Making a bootstrap see the offset charge of a Cooper-pair box with Josephson energy −8 cos φ − 3 cos 3φ

An island has H = 4(n − g)² + V in units of e²/2C, with V = −8 cos φ − 3 cos 3φ and offset charge g = 0.2. The phase has period 2π, and n = −i d/dφ counts Cooper pairs, with no cut-off. Bound the ground energy E₀.

Bounds, including those on ε and the shift, are rounded outwards (lower ones down, upper ones up). Gaps and percentages come from the printed numbers.

The charging energy is 4n² − 1.6n + 0.16. With u = exp(iφ), n − g has the same commutators as n, so squares alone can't prove more than the ground energy at g = 0. But charges are integers, which makes P = n(n − 1) nonnegative.

The bound that ignores the offset is min ε, where ε is the local energy of any exp F at g = 0. Take
  F = 1.2 cos φ + 0.04 cos 3φ
  ∂F = −1.2 sin φ − 0.12 sin 3φ
  ε = −2.9088 − 3.2 cos φ + 2.304 cos 2φ − 1.56 cos 3φ + 0.576 cos 4φ + 0.0288 cos 6φ
A sum of squares proves ε ≥ −4.9, so E₀ ≥ −4.9. On the charge states −1, 0, 1, 2,
  H = [5.76, −4, 0, −1.5; −4, 0.16, −4, 0; 0, −4, 2.56, −4; −1.5, 0, −4, 12.96],
and the vector (0.43, 1, 0.7, 0.2) gives E₀ ≤ −4.32.

Level L imposes ⟨O†O⟩ ≥ 0 on products of up to L of V's exponentials, or up to L − 1 and one charge, and ⟨O†PO⟩ ≥ 0 on products of up to L − 1. The duals are checked exactly. The gap is the distance to the best upper bound, relative to the shift E₀(g) − E₀(0) ≈ 0.00575.

L | free moments | lower bound without P | with P | gap | seconds
1 | 9 | −5.1808 | −5.1808 | 87 | 0.02
2 | 26 | −4.6890 | −4.6890 | 1.7 | 0.04
3 | 44 | −4.68486 | −4.67952 | 0.089 | 0.2
4 | 62 | −4.6847627 | −4.6790167 | 0.0013 | 0.5
5 | 80 | −4.684761277 | −4.679009171 | 1.5×10⁻⁵ | 0.9
6 | 98 | −4.6847612563 | −4.6790090829 | 1.0×10⁻⁷ | 2

A trial state with |n| ≤ 30 gives E₀ ≤ −4.6790090823. At g = 0, the last bound without P and a similar trial state put E₀(0) in [−4.6847612563, −4.6847612559], so the shift lies in [0.005752173, 0.005752174]. At level 2 the heaviest term with P is about 0.067 O†PO, with O ≈ 1 − 0.3u − 0.4u⁻¹, rounded to tenths and without any smaller terms.

kept at level 4 (selected cases) | lower bound | part of the full gain
no P | −4.684763 | 0%
only ⟨P⟩ ≥ 0 | −4.684763 | 0%
⟨O†PO⟩ with up to one exponential | −4.684724 | 0.7%
⟨O†PO⟩ with up to two exponentials | −4.679284 | 95.4%
everything | −4.679017 | 100%

The last optimum without P has ⟨n⟩ = g and ⟨n(n − 1)⟩ = 0.37, so ⟨P⟩ ≥ 0 by itself doesn't exclude it.

As the offset varies:

g | E₀, from level 4 and a trial state
0.1 | [−4.6831812, −4.6831746]
0.3 | [−4.6738388, −4.6738361]
0.4 | [−4.66963204, −4.66963159]
0.5 | [−4.66802107, −4.66802092]